A sum of squares for two coupled anharmonic coordinates

(a) A particle in two dimensions has H = −∇² + V with V = 2x⁴ − x²y²/2 + 4y⁴ + 2x² (ħ²/2m = 1). E₀ is its lowest energy. Enclose E₀ between a sum of squares and a Gaussian.
(b) As in (a), with V = 2x⁴ − x²y²/2 + 4y⁴ + 4x².

Bounds are rounded outwards (lower ones down, upper ones up). Gaps and percentages come from the rounded numbers as printed.

(a) For any real vector field W, H = ΣAᵢ†Aᵢ + U with Aᵢ = ∂ᵢ + Wᵢ and U = V + div W − |W|². So E₀ ≥ min U.

W = (3x/2, 3y/2) has div W = 3 and |W|² = 9x²/4 + 9y²/4, so
  U = 2x⁴ − x²y²/2 + 4y⁴ − x²/4 − 9y²/4 + 3
    = 2(x² − y²/8 − 1/16)² + (127/32)(y² − 73/254)² + 2707/1016
and E₀ ≥ 2707/1016 > 2.66.

Upper bound. Let ψ² be Gaussian with variances (α, β) and mean 0, so that its kinetic energy is 1/(4α) + 1/(4β). Here ⟨V⟩ = 6α² − αβ/2 + 12β² + 2α. With α = 1/4 and β = 1/4, E₀ ≤ (1 + 1) + (3/8 − 1/32 + 3/4 + 1/2) = 115/32 < 3.60.

So 2.66 ≤ E₀ ≤ 3.60, a gap of 27% of the zero-point energy. Numerically (uncertified) E₀ ≈ 3.509. On the same scale the lower bound misses it by 24%, and the upper by 2.6%.

(b) W = (2x, 2y) has div W = 4 and |W|² = 4x² + 4y², so
  U = 2x⁴ − x²y²/2 + 4y⁴ − 4y² + 4
    = 2(x² − y²/8)² + (127/32)(y² − 64/127)² + 380/127
and E₀ ≥ 380/127 > 2.99.

W = (9x/4, 3y/2) has div W = 15/4 and |W|² = 81x²/16 + 9y²/4, so
  U = 2x⁴ − x²y²/2 + 4y⁴ − 17x²/16 − 9y²/4 + 15/4
    = 2(x² − y²/4 − 17/64)² + (31/8)(y² − 161/496)² + x²y²/2 + 3175/992
and E₀ ≥ 3175/992 > 3.20.

Upper bound. Here ⟨V⟩ = 6α² − αβ/2 + 12β² + 4α. With α = 1/5 and β = 1/5, E₀ ≤ (5/4 + 5/4) + (6/25 − 1/50 + 12/25 + 4/5) = 4.

So 3.20 ≤ E₀ ≤ 4.00, a gap of 20% of the zero-point energy. Numerically (uncertified) E₀ ≈ 3.944. On the same scale the lower bounds 2.99 and 3.20 miss it by 24% and 19%, and the upper by 1.4%.